Ising network of five spins with a uniform cavity mode

With Pauli matrices X, Y, Z, and no cut-off on the quanta, whose energy is the unit,
H = h + a†a + gV(a + a†), g = 0.3,
h = 0.5(X₁ + X₂ + X₃ + X₄ + X₅) + 0.5(Z₁Z₂ + Z₁Z₄ + Z₂Z₃ + Z₂Z₅ + Z₃Z₄ + Z₃Z₅),
V = Z₁ + Z₂ + Z₃ + Z₄ + Z₅.
Enclose the lowest energy E.

Bounds are rounded outwards (lower ones down, upper ones up). Gaps come from the printed numbers.

h has the lowest level −3.18176. With |A|² = A†A, dropping |a + gV|² leaves h − 0.09V² ≥ −3.386, where
V² = 5 + 2(Z₁Z₂ + Z₁Z₃ + Z₁Z₄ + Z₁Z₅ + Z₂Z₃ + Z₂Z₄ + Z₂Z₅ + Z₃Z₄ + Z₃Z₅ + Z₄Z₅).
The bound ignores the commutators
C = [h, V] = −i(Y₁ + Y₂ + Y₃ + Y₄ + Y₅),
D = [V, C] = −2(X₁ + X₂ + X₃ + X₄ + X₅),
C†C = 5 + 2(Y₁Y₂ + Y₁Y₃ + Y₁Y₄ + Y₁Y₅ + Y₂Y₃ + Y₂Y₄ + Y₂Y₅ + Y₃Y₄ + Y₃Y₅ + Y₄Y₅).

Eigenstates have ⟨[H, Va]⟩ = ⟨(C − V)a − gV²⟩ = 0. Adding cg times this and its adjoint turns the square into |a + g(1 − c)V − gcC|², and leaves h − g²[(1 + c²)V² − c(1 − c)D + c²C†C]. Its lowest level, a lower bound on E for any c, is at least −3.312 at c = 0.15, −3.303 at 0.2, −3.302 at 0.25, −3.309 at 0.3 and −3.347 at 0.4 (near the best of eleven values tried, 10 ms in all). For c = 0.25 the operator is
h − 0.095625V² + 0.016875D − 0.005625C†C = −0.50625 + 0.46625(X₁ + X₂ + X₃ + X₄ + X₅) − 0.01125(Y₁Y₂ + Y₁Y₃ + Y₁Y₄ + Y₁Y₅ + Y₂Y₃ + Y₂Y₄ + Y₂Y₅ + Y₃Y₄ + Y₃Y₅ + Y₄Y₅) + 0.30875(Z₁Z₂ + Z₁Z₄ + Z₂Z₃ + Z₂Z₅ + Z₃Z₄ + Z₃Z₅) − 0.19125(Z₁Z₃ + Z₁Z₅ + Z₂Z₄ + Z₄Z₅).

The adiabatic bound works with the coordinate q = (a + a†)/2 instead. The zero-point energy of an oscillator of frequency κ gives a†a ≥ (1 − κ²)q² − (1 − κ)/2, and what is left can be minimized at each q. The lowest level of h + 0.6qV is concave in q, so it lies above its chords, and its slope is at most 3 in size. At q = 0, ±0.25, …, ±1.75 it is at least −3.182, −3.208, −3.285, −3.41, −3.583, −3.806, −4.083, −4.417. With κ = 0.65 the worst piece is −3.182 − 0.104q + 0.5775q² − 0.175, at q ≈ 0.090, so E ≥ −3.362. A finer and wider grid gives −3.308 at κ = 0.75, and a coherent state at q = 0 gives E ≤ −3.181.

Ritz gives −3.2458 with 1 quantum, −3.2533 with 2 and −3.254603 with 4. From below, E ≥ x if every 32×32 pivot Fₙ = h + n − x − (n + 1)g²VFₙ₊₁⁻¹V is positive, where a completed square shows Fₙ ≥ n/2 for large n. With that and Ritz at 20 quanta, E is in [−3.2546259, −3.2546258] (50 ms). Relative to the shift from h's level (≈ 0.0729) the gaps are 180% (square), 65% (commutator) and 73% (adiabatic).

uncertified means | h | V² | D | C†C
lowest level at c = 0 | −3.15 | 2.65 | 8.13 | 6.62
at c = 0.25 | −3.16 | 2.48 | 7.92 | 6.79
Ritz state, with ⟨a†a⟩ ≈ 0.039 | −3.12 | 2.29 | 7.57 | 7.63

As g varies, with the lower bounds on the left:
g | square | commutator (c) | adiabatic (κ) | E | coherent state
0.075 | −3.193 | −3.189 (0.2) | −3.190 (0.985) | [−3.186, −3.185] | −3.181
0.15 | −3.228 | −3.209 (0.2) | −3.212 (0.94) | [−3.199, −3.198] | −3.181
0.225 | −3.289 | −3.245 (0.2) | −3.257 (0.85) | [−3.221, −3.220] | −3.181
0.3 | −3.386 | −3.302 (0.25) | −3.308 (0.75) | [−3.255, −3.254] | −3.181
0.45 | −3.826 | −3.617 (0.25) | −3.559 (0.25) | [−3.422, −3.421] | −3.181
0.6 | −6.397 | −6.367 (0.05) | −6.761 (0.05) | [−6.281, −6.280] | −6.260